The magnetization curve of the spin-1 Heisenberg bond-alternating chain with single-ion anisotropy

Each cell n ∈ ℤ has spins aₙ and bₙ of length 1 (ħ = 1), and

H = H₀ − h Sᶻ_total, with H₀ = Σₙ [aₙ·bₙ + 2 bₙ·aₙ₊₁ + 0.5 [(aᶻₙ)² + (bᶻₙ)²]].

Bound M, the ground state's Sᶻ per cell, for h ≥ 0.

Bounds on energies, M and h are rounded outwards (lower ones down, upper ones up). Widths come from the printed bounds.

Let e(h) be the ground-state energy per cell. At h = 3.6, the translates of

K = 0.3 a₁·b₁ + 0.7 a₂·b₂ + 1.4 b₁·a₂ + 0.6 b₂·a₃ − 0.1 (aᶻ₁)² + 0.6 (aᶻ₂)² + 0.2 (bᶻ₁)² + 0.3 (bᶻ₂)² − 0.2 aᶻ₁ − 2.7 aᶻ₂ − 0.7 aᶻ₃ − 2 bᶻ₁ − 1.6 bᶻ₂

add up to H. The lowest sectors of K begin at −4.984 for total Sᶻ = 0 (51 states), −5.262 for 1 (45), −5.290 for 2 (30) and −5.266 for 3 (15). So e(3.6) ≥ −5.290.

Below, L ≤ e comes in the same way from clusters of up to seven spins, with optimized weights. These are separate certificates, which are not printed, and L(3.6) = −5.239 improves on the bound from K. A matrix-product state with ⟨H₀⟩ ≤ ε and magnetization m (both rounded safely) gives e ≤ U = ε − hm, rounded up. Reversing all spins shows that M ≥ 0 for h > 0. A ground state at h is a trial state at h′, so (h′ − h)M ≤ U(h) − L(h′), and the best h′ on each side gives the last column. A cluster certificate proves M = 2 for h > 6.501.

h | ε | m | U | L | proved M
0 | −3.7552 | 0 | −3.7552 | −3.806 | within ±0.14
0.6 | −3.7172 | 0.0902 | −3.7713 | −3.839 | 0 to 0.27
1.2 | −3.5994 | 0.2204 | −3.8638 | −3.933 | 0.04 to 0.40
1.8 | −3.373 | 0.3705 | −4.0399 | −4.102 | 0.17 to 0.56
2.4 | −3.0157 | 0.5402 | −4.3121 | −4.375 | 0.35 to 0.73
3 | −2.5099 | 0.7273 | −4.6918 | −4.747 | 0.52 to 0.92
3.6 | −1.747 | 0.9568 | −5.1914 | −5.239 | 0.74 to 1.06
4.2 | −1.5905 | 1 | −5.7905 | −5.826 | 0.91 to 1.17
4.8 | −0.6494 | 1.2076 | −6.4458 | −6.489 | 1.03 to 1.39
5.4 | 0.3322 | 1.4001 | −7.2283 | −7.274 | 1.23 to 1.55
6 | 1.5287 | 1.6096 | −8.1289 | −8.153 | 1.42 to 1.79
6.6 | 4 | 2 | −9.2 | −9.2 | 2

The trial magnetization rises at every step of this grid until it saturates.

At h = 3, the rows 2.4 and 3.6 give (−4.375 + 4.6918)/0.6 ≤ M ≤ (−4.6918 + 5.239)/0.6. That interval depends on the cluster (a run of sites in the order a₁, b₁, a₂, …) as follows. The row a₁…a₃ beats the −5.290 of K on the same cluster, because K has simple weights in place of the optimal ones.

best of up to three clusters of each length, by the sum of both L | L(2.4) | L(3.6) | M(3) | width, as a part of saturation | time
a₁b₁a₂ | −4.791 | −5.495 | 0 to 1.34 | 67% | 0.04 s
b₁…a₃ | −4.511 | −5.346 | 0.30 to 1.10 | 40% | 0.07 s
a₁…a₃ | −4.425 | −5.282 | 0.44 to 0.99 | 28% | 0.2 s
b₁…a₄ | −4.384 | −5.256 | 0.51 to 0.95 | 22% | 0.5 s
first table (up to 7 spins) | −4.375 | −5.239 | 0.52 to 0.92 | 20% | 2 s

The rounded table can't prove an exactly flat plateau, but it limits how wide one can be. A state of magnetization M has ⟨H₀⟩ ≥ L + hM for every row of the first table. To be a ground state it must lie at or below every trial energy, which is possible only between the fields listed here for chosen values of M.

M | ⟨H₀⟩ ≥ | lowest h | highest h
0 | −3.806 | 0 | (−3.5994 + 3.806)/0.2204 ≤ 0.94
1 | −1.626 | (−1.626 + 2.5099)/(1 − 0.7273) ≥ 3.24 | (−0.6494 + 1.626)/(1.2076 − 1) ≤ 4.71